Is the CCSD density matrix that of any state? The H₈²⁺ ladder at 1.00 Å, (6e, 8o)

The 8 protons form a 2 × 4 square grid, numbered row by row, with the spacing 1.00 Å. H is the Coulomb Hamiltonian of 6 electrons in the 8 natural orbitals of a ¹Ag CASSCF/6-31G solution. This finite model is defined by its integrals in double precision, and its lower bounds say nothing about the continuum.

Orbitals (D2h labels; main atomic weights):
1 (ag): σ; H2/H3/H6/H7 1s 71%, H1/H4/H5/H8 1s 25%
2 (b₁u): σ; H1/H4/H5/H8 1s 66%, H2/H3/H6/H7 1s 32%
3 (b₂u): σ; H2/H3/H6/H7 1s 74%, H1/H4/H5/H8 1s 26%
4 (ag): mixed; H1/H4/H5/H8 1s 73%, H2/H3/H6/H7 1s 26%
5 (b₃g): mixed; H1/H4/H5/H8 1s 58%, H2/H3/H6/H7 1s 41%
6 (b₁u): σ*; H2/H3/H6/H7 1s 67%, H1/H4/H5/H8 1s 32%
7 (b₂u): σ*; H1/H4/H5/H8 1s 70%, H2/H3/H6/H7 1s 25%
8 (b₃g): σ*; H2/H3/H6/H7 1s 59%, H1/H4/H5/H8 1s 41%

The determinant Φ with occupations |22200000⟩ lies at −3.0067 hartree. E is H's lowest singlet eigenvalue, in millihartree (mEh) from there, and −E will be called the correlation energy. Which positivity conditions do the CCSD moments break, and does that take the CCSD energy below E?

Energy bounds are rounded outwards (lower ones down, upper ones up), and the Hartree–Fock, MP2, CCSD and CCSD(T) energies towards E. The bounds' gaps, and the percentages that follow, come from the printed numbers.

⟨H⟩ is linear in the one- and two-electron density matrices (the moments), so its minimum under conditions that every state obeys is a lower bound, here certified in interval arithmetic. The minimizing moments are called the optimum. With annihilators a, occupations n = a†a and their total N, ⟨B†B⟩ ≥ 0 for any linear combination B of monomials aa (D), a†a† (Q) or a†a (G). For aaa (T1) or a†aa (T2), the three-electron terms cancel in ⟨B†B + BB†⟩ ≥ 0. The moments are spin-invariant, and obey the sum rules ⟨X(N − 6)⟩ = ⟨XS_z⟩ = 0 for X = 1 or a†a.

Full CI (312 ¹Ag functions) gives a state Ψ with the leading weights |22200000⟩ 0.875, |22020000⟩ 0.031, |22002000⟩ 0.018, |21111000⟩ 0.017, |20220000⟩ 0.012, |12110010⟩ 0.0097. Another singlet lies only about 56 mEh higher, so an optimum may resemble a mixture of states more than Ψ. Ψ proves E ≤ −123.74 and is numerically exact, so a lower bound's gap to that is its own slack. MP2, CCSD (iterated from the CISD amplitudes) and CCSD(T) are floating-point values for the same H, on the restricted Hartree–Fock solution that Φ relaxes to. Its HOMO–LUMO gap is 0.34 hartree. In mEh from Φ, it lies at −1.04, MP2 at −88.60, CCSD at −121.11 and CCSD(T) at −122.86.

The CCSD moments are symmetrized matrix elements between its left (Λ) and right states. They obey the sum rules and give its energy, but since the two states differ, squares need not be positive. Like the optima, they are uncertified. In this selection, n with no arrow counts both spins, and S is an orbital's spin.
rounded mean of | Ψ | CCSD | DQG+T1+T2 | DQG
n₁ | 1.967 | 1.968 | 1.965 | 1.944
n₂ | 1.923 | 1.929 | 1.918 | 1.914
n₃ | 1.852 | 1.857 | 1.833 | 1.615
n₄ | 0.134 | 0.133 | 0.153 | 0.359
n₅ | 0.072 | 0.064 | 0.076 | 0.083
n₆ | 0.023 | 0.021 | 0.025 | 0.041
n₇ | 0.019 | 0.018 | 0.020 | 0.030
n₈ | 0.010 | 0.010 | 0.010 | 0.013
a†₄↑a†₄↓a₃↓a₃↑ | −0.169 | −0.175 | −0.173 | −0.214
a†₅↑a†₅↓a₃↓a₃↑ | −0.133 | −0.123 | −0.132 | −0.118
a†₄↑a†₄↓a₂↓a₂↑ | −0.110 | −0.106 | −0.112 | −0.100
S₃·S₅ | −0.012 | −0.011 | −0.013 | −0.018
S₂·S₄ | −0.011 | −0.010 | −0.010 | −0.008

An eigenvalue is the least value of a condition's mean square over B with coefficients of norm 1. For the CCSD moments:
condition | eigenvalue | its operator B
D | −0.00022 | 0.71 a₅↓a₅↑ + 0.39 a₆↓a₆↑ + 0.38 a₇↓a₇↑ − 0.32 a₄↓a₄↑ + 0.26 a₈↓a₈↑ + …
Q | −0.00014 | 0.80 a†₂↑a†₂↓ + 0.50 a†₁↑a†₁↓ − 0.32 a†₃↑a†₃↓ + …
G | −0.00029 | 0.69 a†₂↑a₅↑ + 0.69 a†₂↓a₅↓ + 0.13 a†₂↑a₈↑ + 0.13 a†₂↓a₈↓ + …
T1 | −0.00009 | 0.69 a₈↑a₂↓a₂↑ + 0.42 a₈↑a₁↓a₁↑ − 0.37 a₇↑a₂↑a₁↓ + 0.28 a₇↑a₂↓a₁↑ − 0.25 a₈↑a₃↓a₃↑ + …
T2 | −0.00059 | 0.38 n₅↑a₃↑ + 0.32 n₅↓a₃↑ + 0.30 n₇↑a₃↑ + 0.26 n₄↓a₃↑ + 0.23 n₄↑a₃↑ + …

CCSD violates D, for example on orbitals 2, 3 [σ] and 4, 5 [mixed]. Take B₁ = a₃↑a₂↑ and B₂ = a₅↑a₄↑.
rounded mean of | Ψ | CCSD
B₁†B₁ = n₂↑n₃↑ | 0.89391 | 0.89630
B₂†B₂ = n₄↑n₅↑ | 0.00546 | 0.00289
B₁†B₂ = a†₂↑a†₃↑a₅↑a₄↑ | −0.05611 | −0.05166
In the last column the cross term's size exceeds the Cauchy–Schwarz limit √(0.89630×0.00289) = 0.05090. For B = B₁ + 16B₂, ⟨B†B⟩ = 0.89630 + 256×0.00289 − 32×0.05166 = −0.01698, against 0.49615 in Ψ.

CCSD violates Q, for example on orbitals 2, 3 [σ], 4, 5 [mixed] and 6, 7 [σ*]. Take B₁ = a†₆↑a†₇↑, B₂ = a†₄↑a†₅↑ and B₃ = a†₂↑a†₃↑.
rounded mean of | Ψ | CCSD
B₁†B₁ = (1−n₆↑)(1−n₇↑) = 1 − n₆↑ − n₇↑ + n₆↑n₇↑ | 0.979474 | 0.980600
B₂†B₂ = (1−n₄↑)(1−n₅↑) = 1 − n₄↑ − n₅↑ + n₄↑n₅↑ | 0.902243 | 0.904366
B₃†B₃ = (1−n₂↑)(1−n₃↑) = 1 − n₂↑ − n₃↑ + n₂↑n₃↑ | 0.006353 | 0.003136
B₁†B₂ = a₇↑a₆↑a†₄↑a†₅↑ = a†₄↑a†₅↑a₇↑a₆↑ | −0.000834 | −0.000821
B₁†B₃ = a₇↑a₆↑a†₂↑a†₃↑ = a†₂↑a†₃↑a₇↑a₆↑ | 0.015422 | 0.014642
B₂†B₃ = a₅↑a₄↑a†₂↑a†₃↑ = a†₂↑a†₃↑a₅↑a₄↑ | −0.056107 | −0.051659
For B = B₁ − 4B₂ − 66B₃, the last column gives ⟨B†B⟩ = 0.980600 + 16×0.904366 + 4356×0.003136 + 8×0.000821 − 132×0.014642 − 528×0.051659 = −0.091256, against 11.435502 in Ψ.

CCSD violates G, for example on orbitals 2, 3 [σ] and 4, 5 [mixed]. Take B₁ = a†₅↑a₂↓, B₂ = a†₃↑a₄↓ and B₃ = a†₂↑a₅↓.
rounded mean of | Ψ | CCSD
B₁†B₁ = n₂↓(1−n₅↑) = n₂↓ − n₂↓n₅↑ | 0.93741 | 0.94273
B₂†B₂ = (1−n₃↑)n₄↓ = n₄↓ − n₃↑n₄↓ | 0.04319 | 0.04318
B₃†B₃ = (1−n₂↑)n₅↓ = n₅↓ − n₂↑n₅↓ | 0.01180 | 0.01009
B₁†B₂ = a†₂↓a₅↑a†₃↑a₄↓ = −a†₂↓a†₃↑a₅↑a₄↓ | 0.06959 | 0.06670
B₁†B₃ = a†₂↓a₅↑a†₂↑a₅↓ = −a†₂↑a†₂↓a₅↓a₅↑ | 0.06791 | 0.06919
B₂†B₃ = a†₄↓a₃↑a†₂↑a₅↓ = −a†₂↑a†₄↓a₅↓a₃↑ | 0.01833 | 0.01904
For B = B₁ + 7B₂ − 19B₃, the last column gives ⟨B†B⟩ = 0.94273 + 49×0.04318 + 361×0.01009 + 14×0.06670 − 38×0.06919 − 266×0.01904 = −0.05902, against 0.83142 in Ψ.

The lower bounds L are:
conditions | L | gap over −E | seconds
DQ | −499.77 | 304% | 0.05
DQG | −158.03 | 28% | 0.08
DQG+T1 | −141.35 | 14% | 0.2
DQG+T1+T2 | −125.85 | 1.7% | 1.3
Each comes with an identity ⟨H⟩ − L = a sum of squares, which holds for any moments that obey the sum rules. Split by condition, the certificates found give, in mEh:
certificate | moments | D | Q | G | T1 | T2 | rounding | ⟨H⟩ − L
DQ | Ψ | 257.60 | 118.41 | – | – | – | 0.02 | 376.03
DQ | CCSD | 260.77 | 117.89 | – | – | – | 0.00 | 378.66
DQG | Ψ | 8.68 | 3.55 | 22.04 | – | – | 0.02 | 34.29
DQG | CCSD | 9.26 | 3.50 | 24.16 | – | – | 0.00 | 36.92
DQG+T1 | Ψ | 3.02 | 0.00 | 6.49 | 8.09 | – | 0.01 | 17.61
DQG+T1 | CCSD | 3.43 | 0.00 | 8.48 | 8.33 | – | 0.00 | 20.24
DQG+T1+T2 | Ψ | 0.19 | 0.00 | 0.12 | 0.21 | 1.58 | 0.01 | 2.11
DQG+T1+T2 | CCSD | 0.46 | 0.00 | 0.19 | 0.22 | 3.86 | 0.01 | 4.74

CCSD is at least 2.63 mEh above E (about 2.1% of −E), although no state has its moments. CCSD(T) is at least 0.88 mEh above E (about 0.71% of −E). MP2 is at least 35.14 mEh above E (about 28% of −E).